Three strictly correlated electrons in a dot of 16 squares

In the continuous plane, the density ρ is constant on unit squares, listed with their lowest corners: A (4,0) 0.1, B (1,1) 0.1, C (3,1) 0.15, D (4,1) 0.15, E (5,1) 0.1, F (0,2) 0.1, G (1,2) 0.15, H (2,2) 0.2, J (3,2) 0.3, K (4,2) 0.2, L (0,3) 0.1, M (1,3) 0.15, P (2,3) 0.3, Q (3,3) 0.55, R (2,4) 0.2, Y (2,5) 0.15. Pairs at distance d repel with w = 1/d. V is the least mean repulsion of any plan, a joint distribution of the 3 positions with density ρ.

Bounds on V are rounded outwards (lower ones down, upper ones up). Gaps come from the printed numbers.

With ∫rρ = (8.9, 8.75) and ∫r²ρ = 60.30, the mean d² of a pair is at most (60.30 − 155.77/3) ≈ 8.38, which would need a fixed centre of mass. As w is falling and convex in d², V ≥ 1.036.

A plan on cell centres becomes a continuous one, with the same distances, when all particles slide together across their cells. This one gives V ≤ 1.321:
probability | cells | d² | repulsion, rounded
0.1 | AMQ | 18, 10, 4 | 0.236 + 0.316 + 0.500 = 1.052
0.05 | BJR | 5, 10, 5 | 0.447 + 0.316 + 0.447 = 1.210
0.05 | BKP | 10, 5, 5 | 0.316 + 0.447 + 0.447 = 1.210
0.1 | CLQ | 13, 4, 9 | 0.277 + 0.500 + 0.333 = 1.110
0.05 | CQR | 4, 10, 2 | 0.500 + 0.316 + 0.707 = 1.523
0.1 | DGQ | 10, 5, 5 | 0.316 + 0.447 + 0.447 = 1.210
0.05 | DMQ | 13, 5, 4 | 0.277 + 0.447 + 0.500 = 1.224
0.1 | EHQ | 10, 8, 2 | 0.316 + 0.354 + 0.707 = 1.377
0.1 | FJP | 9, 5, 2 | 0.333 + 0.447 + 0.707 = 1.487
0.05 | GKQ | 9, 5, 2 | 0.333 + 0.447 + 0.707 = 1.487
0.1 | HKR | 4, 4, 8 | 0.500 + 0.500 + 0.354 = 1.354
0.15 | JPY | 2, 10, 4 | 0.707 + 0.316 + 0.500 = 1.523

For a lower bound, take any plan and round each coordinate up or down at random, independently and without bias, to a mesh of spacing h. That adds a variance of h²/6 on average, so if w″ ≤ κ the repulsion rises by at most κh²/6 for each pair and axis, or κh² in all. Lowering 1/d to (3c² − d²)/(2c³) for d < c makes κ = 2/c³. Whatever the plan, each cell's weight goes equally to its corners, giving node occupations m. So for any potential u on the nodes, the rounded plan costs at least the mesh bound, Σmu + min(repulsion − Σu), minimized over all their configurations. For h = 1 and c = 2.5, with an optimal u rounded:
y = 0, x = 4, 5: m = 0.025, 0.025; u = 0.073, 0
y = 1, x = 1, 2, 3, 4, 5, 6: m = 0.025, 0.025, 0.0375, 0.1, 0.0875, 0.025; u = 0.133, 0.226, 0.285, 0.238, 0.123, 0
y = 2, x = 0, 1, 2, 3, 4, 5, 6: m = 0.025, 0.0875, 0.1125, 0.1625, 0.2, 0.1125, 0.025; u = 0.067, 0.226, 0.404, 0.483, 0.416, 0.238, 0.058
y = 3, x = 0, 1, 2, 3, 4, 5: m = 0.05, 0.125, 0.2, 0.3375, 0.2625, 0.05; u = 0.098, 0.285, 0.483, 0.568, 0.467, 0.267
y = 4, x = 0, 1, 2, 3, 4: m = 0.025, 0.0625, 0.1625, 0.2625, 0.1375; u = 0.073, 0.238, 0.416, 0.467, 0.385
y = 5, x = 2, 3: m = 0.0875, 0.0875; u = 0.238, 0.267
y = 6, x = 2, 3: m = 0.0375, 0.0375; u = 0.058, 0.082
Rounded down, Σmu is 1.0868 and the minimum is 0.0173, with particles at (0, 2), (4, 2) and (3, 4).

Finer meshes, with upper bounds from sliding plans across cells of side h (the best of which stands for V in gap/V), give
h | nodes | c | mesh bound | κh², rounded up | V ≥ | V ≤ | gap/V | time
1 | 30 | 2.5 | 1.104 | 0.128 | 0.976 | 1.321 | 28% | 0.03 s
1/2 | 91 | 2.1 | 1.176 | 0.054 | 1.122 | 1.242 | 9.8% | 0.1 s
1/3 | 184 | 2 | 1.193 | 0.028 | 1.165 | 1.230 | 5.3% | 0.7 s
1/4 | 309 | 1.9 | 1.204 | 0.019 | 1.185 | 1.227 | 3.4% | 4 s

Averages over the finest plan (uncertified):
one electron in | the others' centre | nearest neighbour
A, around (4.5, 0.5) | (2.7, 3.3) | 2.9
B, around (1.5, 1.5) | (3.3, 3.3) | 2.5
C, around (3.5, 1.5) | (2.6, 3.5) | 2.1
D, around (4.5, 1.5) | (2.4, 3.5) | 2.3
E, around (5.5, 1.5) | (2.6, 3.4) | 2.7
F, around (0.5, 2.5) | (3.4, 3.0) | 2.8
G, around (1.5, 2.5) | (3.7, 3.0) | 2.1
H, around (2.5, 2.5) | (3.4, 3.5) | 1.9
J, around (3.5, 2.5) | (2.5, 3.2) | 1.8
K, around (4.5, 2.5) | (2.3, 3.3) | 2.0
L, around (0.5, 3.5) | (3.5, 2.9) | 2.8
M, around (1.5, 3.5) | (3.8, 2.3) | 2.1
P, around (2.5, 3.5) | (3.2, 2.6) | 1.8
Q, around (3.5, 3.5) | (2.6, 2.5) | 1.9
R, around (2.5, 4.5) | (3.5, 2.3) | 2.0
Y, around (2.5, 5.5) | (3.2, 2.6) | 2.5